One qubit and one mode with transverse coupling

With Pauli matrices X, Y, Z and an untruncated oscillator a, in units of a's quantum,
H = 0.25Z + a†a + 0.6X(a + a†).
Bound the ground energy E from below, by sums of squares and by constraints on the ground state's moments.

Bounds are rounded outwards (lower ones down, upper ones up). Gaps and percentages come from the printed numbers, unless stated otherwise.

H is real and commutes with Z(−1)^(a†a). A Ritz state with up to 8 quanta gives E ≤ −0.50930089, which is S ≈ 0.259 below the uncoupled level at −0.250. Dropping the square A†A with A = 0.6X + a leaves −0.36 + 0.25Z, so E ≥ −0.6100, a gap of 0.39 S.

Any other squares A†A may be dropped too, if what remains acts on the qubit alone. Letting A combine a, a† and qubit operators of the same symmetry gives −0.5289, closing 81% of that gap. Further terms in A, the best pair first:
Za and Za†: −0.5118, 98% closed.

Rounded, such a certificate is H = R + Σ Qᵢⱼvᵢ†vⱼ, with Q positive semidefinite and given by its lower triangle:
v = (X, iY, a, a†, Za, Za†),
Q = [0.24; −0.141, 0.24; 0.261, −0.039, 0.483; 0.039, −0.039, 0, 0.017; −0.039, 0.261, 0.016, 0, 0.483; −0.039, 0.039, 0, −0.016, 0, 0.017].
Expanding reproduces H's terms with oscillators, here up to adjoints:
Xa: 0.261 + 0.039 + 0.261 + 0.039 = 0.6
a†a: 0.483 + 0.017 + 0.483 + 0.017 = 1
iYa: 0.039 − 0.039 + 0.039 − 0.039 = 0
Za†a: 2·0.016 − 2·0.016 = 0
What remains is R = −0.514, so E ≥ −0.514. This short version closes 95% of the first gap.

Allowing every A that is linear in the oscillator is the same as minimizing ⟨H⟩ over moments of degree 2 with all ⟨A†A⟩ ≥ 0, and gives −0.5118. An eigenstate also has ⟨[H, O]⟩ = 0, which that optimum violates. For example, with shares from unrounded bounds:
[H, Xa] = −0.6 − Xa + 0.5iYa has the mean 0.013. Imposed alone, it closes 5.8% of what is left.
[H, iYa] = −0.6Z + 0.5Xa − iYa − 1.2(Za² + Za†a) has the mean 0.013. Imposed alone, it closes 1.1% of what is left.
A ground state has ⟨O†[H, O]⟩ ≥ 0 as well, since O cannot lower its energy. One case limits the fourth moment:
O = a²: ⟨1.2Xa†²a + 2a†²a²⟩ ≤ 0.

In the table O runs over the products whose commutator fits the degree, and ⟨Oᵢ†[H, Oⱼ]⟩ is a positive matrix.
constraints | moments | lower bound | gap/S | time
degree 2: squares | 7 | −0.5118 | 0.0096 | 10 ms
and [H, O] | 7 | −0.5113 | 0.0077 | 10 ms
and O†[H, O] | 7 | −0.5113 | 0.0077 | 20 ms
degree 4: squares alone | 17 | −0.5118 | 0.0096 | 20 ms
and O†[H, O] for O = a² | 17 | −0.509323 | 8.5e-5 | 20 ms
and [H, O] | 17 | −0.509319 | 7.0e-5 | 20 ms
and O†[H, O] | 17 | −0.50930092 | 1.2e-7 | 40 ms
Squares of degree 4 alone gain nothing, as their quartic terms cannot cancel. The solver's residuals are bounded with the ground state's ‖aᵏψ‖ ≤ 0.6ᵏ, which follows from taking those powers for O. Maximizing ⟨H⟩ under the last row's constraints gives E ≤ −0.5093008 with no trial state.

With ⟨H⟩ held below the Ritz bound, the sixth row encloses these moments of the equal mixture of ground states:
moment | first row's optimum (uncertified) | proved
⟨Z⟩ | −0.690 | [−0.6900, −0.6898]
⟨Xa⟩ | −0.475 | [−0.4640, −0.4638]
⟨a²⟩ | 0.285 | [0.2783, 0.2784]
⟨a†a⟩ | 0.231 | [0.2198, 0.2199]